A one-dimensional mixture of two Bose gases and one Fermi gas with contact repulsion

Spinless particles fill an infinite line, with ħ = 1, total density 1 and pair potentials λc δ(x − x′). We bound the ground-state energy per particle, E, at λ = 0.05, 0.2, 0.5 and 10.

Species | Density | Mass | c with A | c with B | c with C
A (boson) | 0.3 | 1 | 4 | 1 | 4
B (boson) | 0.6 | 1 | 1 | 5 | 1
C (fermion) | 0.1 | 1 | 4 | 1 | –

Bounds on E and e(γ) are rounded outwards (lower ones down, upper ones up). Gaps come from the printed numbers.

A Lieb–Liniger gas of density n, inverse mass μ and coupling g has the energy density μn³e(γ)/2, with γ = g/(μn). Here e rises from γ at weak coupling to π²/3, and is enclosed from its integral equation, at the unrounded γ. The lowest state of any symmetry is bosonic, so this is a lower bound for any set of species that share μ and g. Split H into such pieces, where the μ's of those that hold a species add to at most its 1/mass, and the g's of those that hold a pair to at most its λc. The pieces' energies add to a lower bound. Like fermions never meet, so their coupling counts as ∞.

λ | Piece | n | μ | g | γ | e(γ) ≥ | Energy
0.05 | ABC | 1 | 0.26 | 0.05 | 0.192 | 0.1589 | 0.020657
0.05 | AC | 0.4 | 0.74 | 0.15 | 0.507 | 0.3701 | 0.008764
0.05 | B | 0.6 | 0.74 | 0.2 | 0.450 | 0.3351 | 0.026781
So E ≥ 0.05620.
0.2 | ABC | 1 | 0.3 | 0.2 | 0.667 | 0.4640 | 0.06960
0.2 | AC | 0.4 | 0.7 | 0.6 | 2.14 | 1.098 | 0.02460
0.2 | B | 0.6 | 0.7 | 0.8 | 1.90 | 1.016 | 0.07681
So E ≥ 0.1710.
0.5 | ABC | 1 | 0.32 | 0.5 | 1.56 | 0.8874 | 0.1420
0.5 | AC | 0.4 | 0.675 | 1.5 | 5.56 | 1.855 | 0.0401
0.5 | B | 0.6 | 0.68 | 2 | 4.90 | 1.752 | 0.1287
0.5 | C | 0.1 | 0.005 | ∞ | ∞ | 3.289 | 8×10⁻⁶
So E ≥ 0.310.
10 | ABC | 1 | 1 | 10 | 10.0 | 2.310 | 1.1550
So E ≥ 1.155. Unused coupling: AA 30, AC 30, BB 40.

From above, a group of species shares one Lieb–Liniger wavefunction, with μ averaged over its particles and g over its pairs. Groups that overlap are independent, and add the mean field λc n n′ for each two of their species. Separate domains divide the line; n is then the density inside one, and its energy is weighted by its share.

λ | Group | Domain (share) | n | μ | g | γ | e(γ) ≤ | Energy
0.05 | A | 1 (1) | 0.3 | 1 | 0.2 | 0.667 | 0.4641 | 0.006265
0.05 | B | 1 (1) | 0.6 | 1 | 0.25 | 0.417 | 0.3137 | 0.033880
0.05 | C | 1 (1) | 0.1 | 1 | ∞ | ∞ | 3.290 | 0.001645
Mean field adds 0.018000, so E ≤ 0.05979.
0.2 | A | 1 (1) | 0.3 | 1 | 0.8 | 2.67 | 1.261 | 0.01702
0.2 | B | 1 (1) | 0.6 | 1 | 1 | 1.67 | 0.9284 | 0.10027
0.2 | C | 1 (1) | 0.1 | 1 | ∞ | ∞ | 3.290 | 0.00165
Mean field adds 0.07200, so E ≤ 0.1910.
0.5 | A | 1 (1) | 0.3 | 1 | 2 | 6.67 | 2.004 | 0.0271
0.5 | B | 1 (1) | 0.6 | 1 | 2.5 | 4.17 | 1.619 | 0.1749
0.5 | C | 1 (1) | 0.1 | 1 | ∞ | ∞ | 3.290 | 0.0016
Mean field adds 0.1800, so E ≤ 0.384.
10 | AB | 1 (0.89) | 90/89 | 1 | 280/9 | 30.8 | 2.903 | 1.3359
10 | C | 2 (0.11) | 10/11 | 1 | ∞ | ∞ | 3.290 | 0.1360
So E ≤ 1.472.

Method | λ = 0.05 | λ = 0.2 | λ = 0.5 | λ = 10
E ≥, pieces of one species (0.02 s per λ) | 0.04178 | 0.1189 | 0.203 | 0.383
E ≥, pieces of up to two species (0.05 s) | 0.05486 | 0.1655 | 0.297 | 0.871
E ≥, pieces of up to three species (0.06 s) | 0.05620 | 0.1710 | 0.310 | 1.155
E ≤, all independent | 0.05979 | 0.1910 | 0.384 | 3.984
E ≤, one group | 1.64494 | 1.6450 | 1.645 | 1.645
E ≤, all apart | 0.12937 | 0.3546 | 0.636 | 1.525
E ≤, best grouping | 0.05979 | 0.1910 | 0.384 | 1.472
best gap/upper bound | 6.0% | 10% | 19% | 22%